A one-dimensional mixture of four Bose gases and one Fermi gas with contact repulsion

Spinless particles fill an infinite line, with ħ = 1, total density 1 and pair potentials λc δ(x − x′). We bound the ground-state energy per particle, E, at λ = 0.05, 0.1, 1 and 5.

Species | Density | Mass | c with A | c with B | c with C | c with D | c with E
A (boson) | 0.1 | 1 | 6 | 1 | 3 | 4 | 3
B (boson) | 0.3 | 1 | 1 | 8 | 2 | 0 | 0
C (boson) | 0.3 | 1 | 3 | 2 | 8 | 2 | 2
D (boson) | 0.1 | 1 | 4 | 0 | 2 | 4 | 2
E (fermion) | 0.2 | 4 | 3 | 0 | 2 | 2 | –

Bounds on E and e(γ) are rounded outwards (lower ones down, upper ones up). Gaps come from the printed numbers.

A Lieb–Liniger gas of density n, inverse mass μ and coupling g has the energy density μn³e(γ)/2, with γ = g/(μn). Here e rises from γ at weak coupling to π²/3, and is enclosed from its integral equation, at the unrounded γ. The lowest state of any symmetry is bosonic, so this is a lower bound for any set of species that share μ and g. Split H into such pieces, where the μ's of those that hold a species add to at most its 1/mass, and the g's of those that hold a pair to at most its λc. The pieces' energies add to a lower bound. Like fermions never meet, so their coupling counts as ∞.

λ | Piece | n | μ | g | γ | e(γ) ≥ | Energy
0.05 | ACDE | 0.7 | 0.2 | 0.1 | 0.714 | 0.4906 | 0.01683
0.05 | ABC | 0.7 | 0.18 | 0.05 | 0.397 | 0.3008 | 0.00929
0.05 | AD | 0.2 | 0.59 | 0.1 | 0.847 | 0.5621 | 0.00133
0.05 | AE | 0.3 | 0.03 | 0.05 | 5.56 | 1.855 | 0.00075
0.05 | BC | 0.6 | 0.16 | 0.05 | 0.521 | 0.3786 | 0.00654
0.05 | B | 0.3 | 0.66 | 0.3 | 1.52 | 0.8684 | 0.00774
0.05 | C | 0.3 | 0.46 | 0.2 | 1.45 | 0.8414 | 0.00523
0.05 | E | 0.2 | 0.02 | ∞ | ∞ | 3.289 | 0.00026
So E ≥ 0.0479.
0.1 | ACDE | 0.7 | 0.23 | 0.2 | 1.24 | 0.7523 | 0.02967
0.1 | ABC | 0.7 | 0.2 | 0.1 | 0.714 | 0.4906 | 0.01683
0.1 | AD | 0.2 | 0.553 | 0.2 | 1.81 | 0.9817 | 0.00217
0.1 | AE | 0.3 | 0.017 | 0.1 | 19.6 | 2.714 | 0.00062
0.1 | BC | 0.6 | 0.16 | 0.1 | 1.04 | 0.6593 | 0.01139
0.1 | B | 0.3 | 0.64 | 0.6 | 3.13 | 1.384 | 0.01196
0.1 | C | 0.3 | 0.41 | 0.4 | 3.25 | 1.416 | 0.00784
0.1 | E | 0.2 | 0.003 | ∞ | ∞ | 3.289 | 0.00004
So E ≥ 0.0805.
1 | ACDE | 0.7 | 0.25 | 1.91 | 10.9 | 2.371 | 0.1017
1 | ABC | 0.7 | 0.41 | 1 | 3.48 | 1.471 | 0.1034
1 | ACD | 0.5 | 0.028 | 0.09 | 6.43 | 1.974 | 0.0035
1 | AD | 0.2 | 0.312 | 1.6 | 25.6 | 2.833 | 0.0035
1 | BC | 0.6 | 0.312 | 1 | 5.34 | 1.823 | 0.0614
1 | B | 0.3 | 0.278 | 6 | 71.9 | 3.114 | 0.0117
1 | D | 0.1 | 0.41 | 0.4 | 9.76 | 2.293 | 0.0005
So E ≥ 0.285. Unused coupling: AA 1.4, AD 0.4, AE 1.09, CC 4, CE 0.09, DE 0.09.
5 | ACDE | 0.7 | 0.25 | 10 | 57.1 | 3.071 | 0.1317
5 | ABC | 0.7 | 0.57 | 5 | 12.5 | 2.462 | 0.2407
5 | AD | 0.2 | 0.175 | 5.6 | 160 | 3.209 | 0.0022
5 | BC | 0.6 | 0.175 | 5 | 47.6 | 3.030 | 0.0573
5 | A | 0.1 | 0.005 | 9.4 | 18800 | 3.288 | 8×10⁻⁶
5 | B | 0.3 | 0.255 | 30 | 392 | 3.256 | 0.0112
5 | C | 0.3 | 0.005 | 20 | 13300 | 3.288 | 0.0002
5 | D | 0.1 | 0.575 | 4.4 | 76.5 | 3.124 | 0.0009
So E ≥ 0.444. Unused coupling: AD 4.4, AE 5.

From above, a group of species shares one Lieb–Liniger wavefunction, with μ averaged over its particles and g over its pairs. Groups that overlap are independent, and add the mean field λc n n′ for each two of their species. Separate domains divide the line; n is then the density inside one, and its energy is weighted by its share.

λ | Group | Domain (share) | n | μ | g | γ | e(γ) ≤ | Energy
0.05 | AD | 1 (1) | 0.2 | 1 | 0.225 | 1.13 | 0.6990 | 0.00280
0.05 | B | 1 (1) | 0.3 | 1 | 0.4 | 1.33 | 0.7925 | 0.01070
0.05 | C | 1 (1) | 0.3 | 1 | 0.4 | 1.33 | 0.7925 | 0.01070
0.05 | E | 1 (1) | 0.2 | 0.25 | ∞ | ∞ | 3.290 | 0.00329
Mean field adds 0.02900, so E ≤ 0.0565.
0.1 | AD | 1 (1) | 0.2 | 1 | 0.45 | 2.25 | 1.135 | 0.00454
0.1 | B | 1 (1) | 0.3 | 1 | 0.8 | 2.67 | 1.261 | 0.01702
0.1 | C | 1 (1) | 0.3 | 1 | 0.8 | 2.67 | 1.261 | 0.01702
0.1 | E | 1 (1) | 0.2 | 0.25 | ∞ | ∞ | 3.290 | 0.00329
Mean field adds 0.05800, so E ≤ 0.0999.
1 | AC | 1 (0.51) | 40/51 | 1 | 6 | 7.65 | 2.112 | 0.2598
1 | B | 2 (0.49) | 30/49 | 1 | 8 | 13.1 | 2.490 | 0.1400
1 | DE | 2 (0.49) | 30/49 | 0.5 | ∞ | ∞ | 3.290 | 0.0925
So E ≤ 0.493.
5 | AC | 1 (0.53) | 40/53 | 1 | 30 | 39.8 | 2.984 | 0.3399
5 | B | 2 (0.47) | 30/47 | 1 | 40 | 62.7 | 3.090 | 0.1888
5 | DE | 2 (0.47) | 30/47 | 0.5 | ∞ | ∞ | 3.290 | 0.1005
So E ≤ 0.630.

Method | λ = 0.05 | λ = 0.1 | λ = 1 | λ = 5
E ≥, pieces of one species (0.05 s per λ) | 0.0258 | 0.0390 | 0.083 | 0.092
E ≥, pieces of up to two species (0.1 s) | 0.0431 | 0.0705 | 0.208 | 0.309
E ≥, pieces of up to three species (0.2 s) | 0.0469 | 0.0778 | 0.262 | 0.399
E ≥, pieces of up to four species (0.2 s) | 0.0479 | 0.0805 | 0.285 | 0.444
E ≥, pieces of up to five species (0.2 s) | 0.0479 | 0.0805 | 0.285 | 0.444
E ≤, all independent | 0.0569 | 0.1011 | 0.704 | 3.193
E ≤, one group | 1.3982 | 1.3982 | 1.399 | 1.399
E ≤, all apart | 0.1640 | 0.2634 | 0.882 | 1.195
E ≤, best grouping | 0.0565 | 0.0999 | 0.493 | 0.630
best gap/upper bound | 15% | 19% | 42% | 30%